Casimir bounds for a Heisenberg magnet on a graph of eight sites and eleven bonds

Site i has spin sᵢ and spin vector Sᵢ (ħ = 1). Enclose the lowest eigenvalue E₀ of
  (a) H = 4S₁·S₂ + S₁·S₃ + S₂·S₃ + S₂·S₄ + 4S₃·S₅ + S₃·S₆ + 4S₄·S₆ + S₅·S₇ + S₆·S₇ + S₆·S₈ + 4S₇·S₈, with all spins 1/2
  (b) H = 4S₁·S₂ + 4S₁·S₃ + S₂·S₃ + 3S₂·S₄ + 4S₃·S₅ + 3S₃·S₆ + 4S₄·S₆ + 3S₅·S₇ + S₆·S₇ + 4S₆·S₈ + 4S₇·S₈, with all spins 1/2

Bounds are rounded outwards (lower ones down, upper ones up). Percentages come from the rounded numbers as printed.

(a) Giving each term its own lowest eigenvalue, E₀ ≥ −69/4. Larger blocks can do better, and the addition of angular momenta solves some of them.

If the spins of two groups of sites add up to p ≥ q, the scalar product of their spin vectors is at least −q(p + 1). Allowing stars (a site with some of its neighbours), write H as the sum of the left sides in
  2S₁·S₂ ≥ −2·(1/2)·(3/2) = −3/2
  3S₃·S₅ ≥ −3·(1/2)·(3/2) = −9/4
  3S₄·S₆ ≥ −9/4
  4S₇·S₈ ≥ −4·(1/2)·(3/2) = −3
  S₁·(S₂ + S₃) ≥ −(1/2)·2 = −1
  S₂·(S₁ + S₃ + S₄) ≥ −(1/2)·(5/2) = −5/4
  S₅·(S₃ + S₇) ≥ −1
  S₆·(S₃ + S₄ + S₇ + S₈) ≥ −(1/2)·3 = −3/2
The shared terms add up: 2 + 1 + 1 = 4 for S₁·S₂; 3 + 1 = 4 for S₃·S₅, S₄·S₆. So E₀ ≥ −55/4 = −13.75.

Over all pairs of a group with total spin S, Σ Sᵢ·Sⱼ = [S(S+1) − Σ sᵢ(sᵢ+1)]/2. Allowing fully connected groups, write H as the sum of the left sides in
  3S₁·S₂ ≥ −9/4
  4S₃·S₅ ≥ −3
  2S₄·S₆ ≥ −3/2
  2S₇·S₈ ≥ −3/2
  S₄·(S₂ + S₆) ≥ −1
  S₆·(S₃ + S₄) ≥ −1
  S₇·(S₅ + S₈) ≥ −1
  S₁·S₂ + S₁·S₃ + S₂·S₃ ≥ (3/4 − 3·(3/4))/2 = −3/4
  S₆·S₇ + S₆·S₈ + S₇·S₈ ≥ −3/4
Here 3 + 1 = 4 for S₁·S₂; 2 + 1 + 1 = 4 for S₄·S₆, S₇·S₈. So E₀ ≥ −51/4 = −12.75. Allowing bipartite blocks (two groups with every bond between them) gains nothing.

For an upper bound, take the state with
  the singlets S₁·S₂ = S₃·S₅ = S₄·S₆ = S₇·S₈ = −3/4
A bond between separate factors of the state gives ⟨Sᵢᶻ⟩⟨Sⱼᶻ⟩. This gives ⟨H⟩ = 4·(−3/4) + 4·(−3/4) + 4·(−3/4) + 4·(−3/4) = −12.

Hence −12.75 ≤ E₀ ≤ −12, a gap of 6.3% of the trial energy's depth below the spectrum's mean (at 0). Numerically (uncertified) E₀ ≈ −12.0747, so the lower bound has 90% of the slack.

(b) Term by term, E₀ ≥ −105/4.

Allowing stars, write H as the sum of the left sides in
  2S₇·S₈ ≥ −3/2
  3S₁·(S₂ + S₃) ≥ −3·(1/2)·2 = −3
  S₂·(S₁ + S₄) ≥ −1
  S₃·(S₁ + S₂ + S₅ + S₆) ≥ −3/2
  2S₄·(S₂ + S₆) ≥ −2·(1/2)·2 = −2
  3S₅·(S₃ + S₇) ≥ −3
  S₆·(S₃ + S₄ + S₈) ≥ −5/4
  S₆·(S₃ + S₄ + S₇ + S₈) ≥ −3/2
  2S₈·(S₆ + S₇) ≥ −2
Here 2 + 2 = 4 for S₇·S₈; 3 + 1 = 4 for S₁·S₂, S₁·S₃; 1 + 2 = 3 for S₂·S₄; 1 + 3 = 4 for S₃·S₅; 1 + 1 + 1 = 3 for S₃·S₆; 2 + 1 + 1 = 4 for S₄·S₆; 1 + 1 + 2 = 4 for S₆·S₈. So E₀ ≥ −67/4 = −16.75.

Allowing fully connected groups, write H as the sum of the left sides in
  S₁·S₂ ≥ −(1/2)·(3/2) = −3/4
  S₃·S₅ ≥ −3/4
  2S₂·(S₁ + S₄) ≥ −2
  3S₃·(S₁ + S₅) ≥ −3
  S₄·(S₂ + S₆) ≥ −1
  3S₆·(S₃ + S₄ + S₈) ≥ −3·(1/2)·(5/2) = −15/4
  3S₇·(S₅ + S₈) ≥ −3
  S₁·S₂ + S₁·S₃ + S₂·S₃ ≥ −3/4
  S₆·S₇ + S₆·S₈ + S₇·S₈ ≥ −3/4
Here 1 + 2 + 1 = 4 for S₁·S₂; 1 + 3 = 4 for S₃·S₅, S₄·S₆; 2 + 1 = 3 for S₂·S₄; 3 + 1 = 4 for S₁·S₃, S₆·S₈, S₇·S₈. So E₀ ≥ −63/4 = −15.75. Allowing bipartite blocks gains nothing.

For an upper bound, take a + 5b + 2c − d, where a = (1,2)(3,5)(4,7)(6,8), b = (1,2)(3,5)(4,6)(7,8), c = (1,3)(2,4)(5,7)(6,8), d = (1,5)(2,6)(3,4)(7,8) are products of singlets (↑↓ − ↓↑)/√2. Between two of them, Sᵢ·Sⱼ is −3/4 or 3/4 times the overlap if their bonds link i to j in an odd or even number of steps, and otherwise 0. So
  ⟨a|H|a⟩ = (3/4)(−4 − 4 − 4) = −9
  ⟨a|b⟩ = 1/2, ⟨a|H|b⟩ = (3/8)(−4 − 4 − 4 + 1 − 4 − 4) = −57/8
  ⟨a|c⟩ = 1/4, ⟨a|H|c⟩ = (3/16)(−4 − 4 + 1 − 3 − 4 − 3 − 4) = −63/16
  ⟨a|d⟩ = 1/8, ⟨a|H|d⟩ = (3/32)(−4 + 4 − 1 + 3 − 4 + 3 − 4 − 3 + 1 − 4 − 4) = −39/32
  ⟨b|H|b⟩ = (3/4)(−4 − 4 − 4 − 4) = −12
  ⟨b|c⟩ = 1/8, ⟨b|H|c⟩ = (3/32)(−4 − 4 + 1 − 3 − 4 + 3 − 4 − 3 + 1 − 4 − 4) = −75/32
  ⟨b|d⟩ = 1/4, ⟨b|H|d⟩ = (3/16)(−4 + 4 − 1 + 3 − 4 + 3 − 4 − 4) = −21/16
  ⟨c|H|c⟩ = (3/4)(−4 − 3 − 3 − 4) = −21/2
  ⟨c|d⟩ = 1/8, ⟨c|H|d⟩ = (3/32)(−4 − 4 + 1 − 3 + 4 − 3 + 4 − 3 + 1 − 4 − 4) = −45/32
  ⟨d|H|d⟩ = (3/4)(−4) = −3
and ⟨H⟩ = [−9 + 10·(−57/8) + 4·(−63/16) − 2·(−39/32) + 25·(−12) + 20·(−75/32) − 10·(−21/16) + 4·(−21/2) − 4·(−45/32) − 3]/[1 + 10·(1/2) + 4·(1/4) − 2·(1/8) + 25 + 20·(1/8) − 10·(1/4) + 4 − 4·(1/8) + 1] = −7467/580 ≤ −12.8741.

Hence −15.75 ≤ E₀ ≤ −12.8741, a gap of 22% of the trial energy's depth below the spectrum's mean (at 0). Numerically E₀ ≈ −13.2241, so the lower bound has 88% of the slack.